Bounds on the charge gap of [5]dendralene in the Hubbard model

The molecule is C₁₀H₁₂, with the SMILES C=CC(=C)C(=C)C(=C)C=C. Its 10 carbons, numbered in that order, have one π orbital each, and the nine bonds are 1–2–3–4, 5–6, 7–8, 9–10, 3–5, 5–7 and 7–9. The Hamiltonian is H = −t Σ hᵢⱼ + U Σ nᵢ↑nᵢ↓, where hᵢⱼ = Σσ (c†ᵢσ cⱼσ + h.c.) hops along a bond. Here t = 1 and U = 6, so energies are in units of t.

E(N) is the lowest energy of this finite lattice model with N π electrons and any spin. We bound Δ = E(11) + E(9) − 2E(10), the model's ionization energy less its electron affinity.

Bounds are rounded outwards (lower ones down, upper ones up). Differences and percentages come from the printed numbers.

The Hückel levels are ±2.189, ±1.618, ±1, ±0.618 and ±0.457, so 10 free electrons close a shell below a gap of 0.914. Atom by atom, the frontier orbitals are (0.26, 0.12, −0.21, −0.45, 0.24, 0.53, −0.21, −0.45, 0.12, 0.26) at −0.457 and (0.26, −0.12, −0.21, 0.45, −0.24, 0.53, −0.21, 0.45, −0.12, 0.26) at 0.457. The graph is bipartite, so particle–hole symmetry gives E(11) = E(9) + 6.

energy | N = 9 | N = 10 | N = 11 | second difference
free electrons | −11.307 | −11.764 | −11.307 | 0.914
least interaction energy | 0 | 0 | 6 | 6
best determinant found (upper bounds) | −3.859 | −2.899 | 2.141 | 4.080
Lanczos vector (upper bounds) | −5.185 | −3.900 | 0.815 | 3.430

The Lanczos vectors have spins 1/2, 0 and 1/2. To prove Δ > 0, lower bounds on E(9) and E(11) must add up to more than 2×(−3.900) = −7.800. For each N we minimize ⟨H⟩ over moments for which ⟨A†B⟩ is a positive semidefinite matrix and ⟨A†(Σnᵢ − N)⟩ = 0, averaging over the symmetry (1↔10, 2↔9, 3↔7, 4↔8), and verify the dual solution in interval arithmetic. For N = 9 and 11 every multiplet has a member with total Sᶻ = ½, so that is fixed too. Rung 0 draws A and B from 1, cᵢσ, nᵢ, nᵢ↑nᵢ↓, cᵢ↑cᵢ↓ and the spins Sᵢ, and each later rung adds a family, all together with adjoints, spin-rotated images and i ↔ j.

rung | added | most moments | seconds | E(9) ≥ | E(10) ≥ | E(11) ≥ | Δ ≥ | Δ ≤
0 | – | 331 | 0.5 | −11.307 | −11.764 | −5.307 | −8.814 | 19.158
1 | nᵢ↓cᵢ↑ on the 10 atoms | 473 | 0.6 | −6.461 | −4.707 | −0.461 | 0.878 | 5.044
2 | Sᶻᵢcⱼ↑ + S⁻ᵢcⱼ↓ on the 9 bonds | 919 | 2.6 | −5.762 | −4.216 | 0.238 | 2.276 | 4.062
3 | Sᶻᵢcₖ↑ + S⁻ᵢcₖ↓ on the 11 pairs i, k two bonds apart | 1846 | 14 | −5.617 | −3.992 | 0.383 | 2.566 | 3.614
4 | c†ᵢσ cⱼσ′ and cᵢσ cⱼσ′ on the 9 bonds | 2384 | 22 | −5.602 | −3.990 | 0.398 | 2.596 | 3.610
5 | nᵢcⱼ↑ on the 9 bonds | 3247 | 59 | −5.504 | −3.983 | 0.496 | 2.792 | 3.596
6 | Sᵢ×Sⱼ on the 9 bonds | 3423 | 65 | −5.503 | −3.980 | 0.497 | 2.794 | 3.590

Rung 1 is the first to prove Δ > 0. By the last, 10 electrons are favoured over both 9 and 11 for every chemical potential between −3.900 + 5.503 = 1.603 and 0.497 + 3.900 = 4.397. From rung 2 on, the interaction provably widens the free gap of 0.914. Rung 2 shows that the determinants' 4.080 is too high. The last brackets on the three energies are 0.318, 0.080 and 0.318 wide, which makes that on Δ 0.796 wide, or 23% of the trial states' |Δ|.

Rung 4 gives these bounds when it is told less about the sector.

rung 4 with | E(9) ≥ | E(10) ≥ | E(11) ≥ | Δ ≥ | Δ ≤
no condition on Sᶻ | −5.635 | −3.990 | 0.365 | 2.530 | 3.610
only ⟨Σnᵢ⟩ = N | −5.635 | −3.990 | 0.365 | 2.530 | 3.610

These are some of the last rung's uncertified moments, with the symmetry-averaged trial states' in brackets.

moment | N = 9 | N = 10 | N = 11
⟨n₁⟩ | 0.946 (0.965) | 1.000 (1.000) | 1.054 (1.035)
⟨n₂⟩ | 0.916 (0.949) | 1.000 (1.000) | 1.084 (1.052)
⟨n₃⟩ | 0.844 (0.846) | 1.000 (1.000) | 1.156 (1.154)
⟨n₄⟩ | 0.919 (0.913) | 1.000 (1.000) | 1.081 (1.087)
⟨n₅⟩ | 0.832 (0.775) | 1.000 (1.000) | 1.168 (1.225)
⟨n₆⟩ | 0.919 (0.880) | 1.000 (1.000) | 1.081 (1.120)
Σ⟨nᵢ↑nᵢ↓⟩ | 0.391 (0.409) | 0.544 (0.536) | 1.391 (1.409)

For other values of U rung 4 gives:

U | E(9) | E(10) | E(11) | Δ ≥ | trial Δ | Δ ≤
1 | [−9.565, −9.514] | [−9.525, −9.509] | [−8.565, −8.514] | 0.888 | 0.990 | 1.022
2 | [−8.264, −8.115] | [−7.774, −7.724] | [−6.264, −6.115] | 0.920 | 1.218 | 1.318
4 | [−6.580, −6.254] | [−5.398, −5.304] | [−2.580, −2.254] | 1.448 | 2.100 | 2.288
8 | [−4.988, −4.531] | [−3.116, −3.044] | [3.012, 3.469] | 4.112 | 5.026 | 5.170
16 | [−3.900, −3.410] | [−1.614, −1.587] | [12.100, 12.590] | 11.374 | 12.354 | 12.408